Ground-state bootstrap of a circuit of five Josephson junctions on four islands

Superconducting islands 1, 2, 3 and 4 and the ground, 0, are joined by the junctions 1–0, 1–3 (area 0.5, flux phase π), 2–4 (area 0.5), 3–0 and 3–4. A junction of the default area, 1, has capacitance C and Josephson energy 15, in units of e²/2C. A further capacitance C joins each of 1–2, 2–3 and 3–4. H = 4nᵀc⁻¹n + V, where c is the capacitance matrix in units of C, nⱼ = −i ∂/∂φⱼ counts Cooper pairs, with no cut-off, and
  V = −15 cos φ₁ − 15 cos φ₃ + 7.5 cos(φ₁ − φ₃) − 7.5 cos(φ₂ − φ₄) − 15 cos(φ₃ − φ₄).
Bound the ground energy E₀ on both sides.

Bounds, including derived ones, are rounded outwards (lower ones down, upper ones up). Gaps and growth factors come from the printed numbers.

Here c = [2.5, −1, −0.5, 0; −1, 2.5, −1, −0.5; −0.5, −1, 4.5, −2; 0, −0.5, −2, 2.5], so the charging energy is (50n₁² + 72n₁n₂ + 52n₁n₃ + 56n₁n₄ + 70n₂² + 80n₂n₃ + 92n₂n₄ + 50n₃² + 96n₃n₄ + 78n₄²)/19. The ground state is invariant under (φ₁, φ₂, φ₃, φ₄) → (−φ₁, −φ₂, −φ₃, −φ₄). For an angle θ, write i[H, θ] = 2κm with [θ, m] = i, and V′ = i[m, V]. The stationarity of m sin tθ is the recursion 2κt⟨m cos tθ m⟩ = ⟨V′ sin tθ⟩ − ½κt³⟨cos tθ⟩. For instance, at t = 1:
  θ = φ₁: κ = 50/19, m = n₁ + 0.72n₂ + 0.52n₃ + 0.56n₄, V′ = 15 sin φ₁ + 7.8 sin φ₃ − 3.6 sin(φ₁ − φ₃) + 1.2 sin(φ₂ − φ₄) − 0.6 sin(φ₃ − φ₄)
    ⟨m cos θ m⟩ = 1.425 − 0.25⟨cos φ₁⟩ − 0.342⟨cos φ₃⟩ − 1.425⟨cos 2φ₁⟩ − 0.741⟨cos(φ₁ + φ₃)⟩ + 0.741⟨cos(φ₁ − φ₃)⟩ + 0.342⟨cos(2φ₁ − φ₃)⟩ − 0.114⟨cos(φ₁ + φ₂ − φ₄)⟩ + 0.057⟨cos(φ₁ + φ₃ − φ₄)⟩ − 0.057⟨cos(φ₁ − φ₃ + φ₄)⟩ + 0.114⟨cos(φ₁ − φ₂ + φ₄)⟩
  θ = φ₁ − φ₃: κ = 48/19, m = (6n₁ − n₂ − 6n₃ − 5n₄)/12, V′ = 7.5 sin φ₁ − 7.5 sin φ₃ − 7.5 sin(φ₁ − φ₃) + 2.5 sin(φ₂ − φ₄) − 1.25 sin(φ₃ − φ₄)
    ⟨m cos θ m⟩ = (−570 + 570⟨cos φ₁⟩ + 570⟨cos φ₃⟩ + 95⟨cos(φ₁ − φ₄)⟩ − 192⟨cos(φ₁ − φ₃)⟩ − 570⟨cos(2φ₁ − φ₃)⟩ − 570⟨cos(φ₁ − 2φ₃)⟩ + 570⟨cos(2φ₁ − 2φ₃)⟩ − 190⟨cos(φ₁ + φ₂ − φ₃ − φ₄)⟩ − 95⟨cos(φ₁ − 2φ₃ + φ₄)⟩ + 190⟨cos(φ₁ − φ₂ − φ₃ + φ₄)⟩)/768

For a real periodic F, H is the local energy ε = (H exp F)/exp F plus a positive form in the operators ∂ⱼ − ∂ⱼF. Take
  F = 1.4 cos φ₁ + 1.4 cos φ₃ − 0.4 cos(φ₁ − φ₃) + 0.8 cos(φ₂ − φ₄) + 1.6 cos(φ₃ − φ₄)
  ∂₁F = −1.4 sin φ₁ + 0.4 sin(φ₁ − φ₃)
  ∂₂F = −0.8 sin(φ₂ − φ₄)
  ∂₃F = −1.4 sin φ₃ − 0.4 sin(φ₁ − φ₃) − 1.6 sin(φ₃ − φ₄)
  ∂₄F = 0.8 sin(φ₂ − φ₄) + 1.6 sin(φ₃ − φ₄)
  ε = (−8036 − 10078 cos φ₁ − 10078 cos φ₃ − 224 cos φ₄ + 2450 cos 2φ₁ + 2548 cos(φ₁ + φ₃) + 128 cos(φ₁ − φ₄) + 3617 cos(φ₁ − φ₃) − 4885 cos(φ₂ − φ₄) − 1536 cos(φ₂ − φ₃) + 2450 cos 2φ₃ − 11690 cos(φ₃ − φ₄) − 672 cos(2φ₁ − φ₃) + 448 cos(φ₁ + φ₂ − φ₄) − 224 cos(φ₁ + φ₃ − φ₄) + 224 cos(φ₁ − φ₃ + φ₄) − 672 cos(φ₁ − 2φ₃) − 448 cos(φ₁ − φ₂ + φ₄) − 448 cos(φ₂ + φ₃ − φ₄) + 448 cos(φ₂ − φ₃ − φ₄) + 224 cos(2φ₃ − φ₄) + 192 cos(2φ₁ − 2φ₃) − 256 cos(φ₁ + φ₂ − φ₃ − φ₄) − 128 cos(φ₁ − 2φ₃ + φ₄) + 256 cos(φ₁ − φ₂ − φ₃ + φ₄) + 896 cos(2φ₂ − 2φ₄) + 1536 cos(φ₂ + φ₃ − 2φ₄) + 2048 cos(2φ₃ − 2φ₄))/950
A sum of squares proves ε ≥ −35, so E₀ ≥ −35.

At level L, an operator O combines products of up to L of V's exponentials, and of up to L − 1 with one nⱼ. Every state has ⟨O†O⟩ ≥ 0, and the ground state is stationary and has ⟨O†[H, O]⟩ ≥ 0 too. The least and greatest ⟨H⟩ that they allow bound E₀, by exactly checked semidefinite duals. The gap is from the lower bound to the best trial energy, relative to the zero-point energy, E₀ − min V ≈ 12.4.

L | operators | lower, from ⟨O†O⟩ alone | lower | upper | gap | seconds
1 | 15 | −33.9 | −33.58 | none | 0.078 | 0.1
2 | 99 | −32.678 | −32.637 | −29.9 | 0.0015 | 110

Trial states give E₀ ≤ −27.1 (a product state) and E₀ ≤ −32.618 (all |nⱼ| ≤ 9). With constraints left out at level 2:

restriction | lower | distance from the best trial energy grows by
only multiples of one term's angle | −32.646 | ×1.5
no product of two exponentials | −32.714 | ×5.1
no new operator uses φ₁ − φ₃ | −32.648 | ×1.6

The constraints bound other means too. The last two columns are uncertified.

mean of | certified at level 2, with ⟨H⟩ ≤ the trial energy | an optimum of ⟨O†O⟩ ≥ 0 at level 1 | product state
cos φ₁ | [0.7907, 0.7989] | 0.77 | 0.80
cos(φ₁ − φ₃) | [0.590, 0.604] | 0.47 | 0.70

The mean of 7.5 cos(φ₁ − φ₃) is provably positive, so that term is frustrated. With a flux phase of 0 on junction 1–3 instead, level 2 and a trial state put E₀ in [−44.3742, −44.3651], lower by at least 11.7.